Anticommuting sets for the transverse-field Ising model on two triangles that share a side

Each site has a spin ½ with Pauli matrices X, Y, Z, and a string is a product of these. Enclose the lowest eigenvalue E₀ of
  (a) H = −2Z₁Z₂ − 2Z₁Z₃ − 2Z₂Z₃ − 2Z₂Z₄ − 2Z₃Z₄ − X₁ − X₂ − X₃ − X₄
  (b) H = −3Z₁Z₂ − 3Z₁Z₃ − 3Z₂Z₃ − 3Z₂Z₄ − 3Z₃Z₄ − 5X₁ − 5X₂ − 5X₃ − 5X₄

Bounds are rounded outwards (lower ones down, upper ones up). Percentages come from the rounded numbers as printed.

(a) Giving each term its own lowest eigenvalue, E₀ ≥ −14. These terms anticommute:
  Z₁Z₂ with X₁, X₂
  Z₁Z₃ with X₁, X₃
  Z₂Z₃ with X₂, X₃
  Z₂Z₄ with X₂, X₄
  Z₃Z₄ with X₃, X₄
A sum Σ aP of mutually anticommuting strings squares to Σ a², so it is at least −√(Σ a²). Splitting the terms into such groups,
  −X₁ − 2Z₁Z₂ ≥ −√(1 + 4) = −√5
  −X₂ − 2Z₂Z₃ ≥ −√(1 + 4) = −√5
  −X₃ − 2Z₁Z₃ ≥ −√(1 + 4) = −√5
  −X₄ − 2Z₂Z₄ ≥ −√(1 + 4) = −√5
  −2Z₃Z₄ ≥ −2
and E₀ ≥ −2 − 4√5 ≥ −10.9443.

Putting a = ⟨P⟩ gives Σ⟨P⟩² ≤ 1 on any such set. These inequalities can be added with weights, even where the sets overlap. The weighted sets
  4 × {Z₁Z₂, X₁}
  1 × {Z₁Z₃, X₁}
  3 × {Z₁Z₃, X₃}
  4 × {Z₂Z₃, X₂}
  1 × {Z₂Z₄, X₂}
  3 × {Z₂Z₄, X₄}
  2 × {Z₃Z₄, X₃}
  2 × {Z₃Z₄, X₄}
add up to 4⟨Z₁Z₂⟩² + 4⟨Z₁Z₃⟩² + 4⟨Z₂Z₃⟩² + 4⟨Z₂Z₄⟩² + 4⟨Z₃Z₄⟩² + 5⟨X₁⟩² + 5⟨X₂⟩² + 5⟨X₃⟩² + 5⟨X₄⟩² ≤ 20. By Cauchy–Schwarz, with each squared coupling divided by its coefficient in that sum,
  ⟨H⟩² ≤ 20·(4/4 + 4/4 + 4/4 + 4/4 + 4/4 + 1/5 + 1/5 + 1/5 + 1/5) = 116,
so E₀ ≥ −2√29 ≥ −10.7704.

For an upper bound, take these blocks side by side (unnormalized, with Z = 1 on ↑):
  |↑↓⟩ + |↓↑⟩ + 7|↓↓⟩ on sites 1 and 3, with ⟨X₁⟩ = ⟨X₃⟩ = 14/51, ⟨Z₁⟩ = ⟨Z₃⟩ = −49/51, ⟨Z₁Z₃⟩ = 47/51
  |↑↓⟩ + |↓↑⟩ + 7|↓↓⟩ on sites 2 and 4, with ⟨X₂⟩ = ⟨X₄⟩ = 14/51, ⟨Z₂⟩ = ⟨Z₄⟩ = −49/51, ⟨Z₂Z₄⟩ = 47/51
A term's mean is the product of its parts' means in the blocks. This gives ⟨H⟩ = −2·(−49/51)·(−49/51) − 2·(47/51) − 2·(−49/51)·(−49/51) − 2·(47/51) − 2·(−49/51)·(−49/51) − 14/51 − 14/51 − 14/51 − 14/51 = −8950/867 ≤ −10.3229.

Hence −10.7704 ≤ E₀ ≤ −10.3229, a gap of 4.3% of the trial energy's depth below the spectrum's mean (at 0). Numerically (uncertified) E₀ ≈ −10.4364, so the lower bound has 75% of the slack. In the numerical ground state the sets have Σ⟨P⟩² ≈ 0.97, 0.97, 0.94, 0.97, 0.94, 0.97, 0.94, 0.97. Equality in the bound would need, among other things, ⟨X₂⟩ ≈ 0.37, ⟨X₃⟩ ≈ 0.37 and ⟨X₁⟩ ≈ 0.37, where that state has 0.19, 0.19 and 0.27.

(b) Term by term, E₀ ≥ −35. Grouping the terms,
  −5X₁ − 3Z₁Z₂ ≥ −√(25 + 9) = −√34
  −5X₂ − 3Z₂Z₃ ≥ −√(25 + 9) = −√34
  −5X₃ − 3Z₁Z₃ ≥ −√(25 + 9) = −√34
  −5X₄ − 3Z₂Z₄ ≥ −√(25 + 9) = −√34
  −3Z₃Z₄ ≥ −3
and E₀ ≥ −3 − 4√34 ≥ −26.3239.

The weighted sets
  4 × {Z₁Z₂, X₁}
  1 × {Z₁Z₃, X₁}
  3 × {Z₁Z₃, X₃}
  4 × {Z₂Z₃, X₂}
  1 × {Z₂Z₄, X₂}
  3 × {Z₂Z₄, X₄}
  2 × {Z₃Z₄, X₃}
  2 × {Z₃Z₄, X₄}
add up to 4⟨Z₁Z₂⟩² + 4⟨Z₁Z₃⟩² + 4⟨Z₂Z₃⟩² + 4⟨Z₂Z₄⟩² + 4⟨Z₃Z₄⟩² + 5⟨X₁⟩² + 5⟨X₂⟩² + 5⟨X₃⟩² + 5⟨X₄⟩² ≤ 20. By Cauchy–Schwarz,
  ⟨H⟩² ≤ 20·(9/4 + 9/4 + 9/4 + 9/4 + 9/4 + 25/5 + 25/5 + 25/5 + 25/5) = 625,
so E₀ ≥ −25.

For an upper bound, start from the state with X₁ = X₂ = X₃ = X₄ = 1. With c = cos θ and s = sin θ, U = exp(iθG/2) has U†PU = cP + i·sPG if P anticommutes with G. Apply U in turn for
  G = Z₃Y₄, c₁ = 24/25, s₁ = 7/25
  G = Y₂Z₃, c₂ = 12/13, s₂ = 5/13
  G = Y₁Z₃, c₃ = 12/13, s₃ = 5/13
  G = Z₂Y₄, c₄ = 24/25, s₄ = 7/25
Only products of the fixed strings have nonzero means in the starting state, so ⟨Z₁Z₂⟩ = s₂s₃ = 25/169, ⟨Z₁Z₃⟩ = s₃ = 5/13, ⟨Z₂Z₃⟩ = s₂ = 5/13, ⟨Z₂Z₄⟩ = s₁s₂c₄ + c₁s₄ = 3024/8125, ⟨Z₃Z₄⟩ = s₁c₄ + c₁s₂s₄ = 3024/8125, ⟨X₁⟩ = c₃ = 12/13, ⟨X₂⟩ = c₂c₄ = 288/325, ⟨X₃⟩ = c₁c₂c₃ = 3456/4225, ⟨X₄⟩ = c₁c₄ − s₁s₂s₄ = 7243/8125. This gives ⟨H⟩ = −3·(25/169) − 3·(5/13) − 3·(5/13) − 3·(3024/8125) − 3·(3024/8125) − 5·(12/13) − 5·(288/325) − 5·(3456/4225) − 5·(7243/8125) ≤ −22.5779.

Hence −25 ≤ E₀ ≤ −22.5779, a gap of 11% of the trial energy's depth below the spectrum's mean (at 0). Numerically E₀ ≈ −23.2424, so the lower bound has 73% of the slack. In the ground state the sets have Σ⟨P⟩² ≈ 0.92, 0.92, 0.81, 0.86, 0.81, 0.92, 0.81, 0.92. Equality in the bound would need, among other things, ⟨Z₁Z₂⟩ ≈ 0.60, ⟨Z₁Z₃⟩ ≈ 0.60 and ⟨Z₂Z₄⟩ ≈ 0.60, where that state has 0.48, 0.48 and 0.48.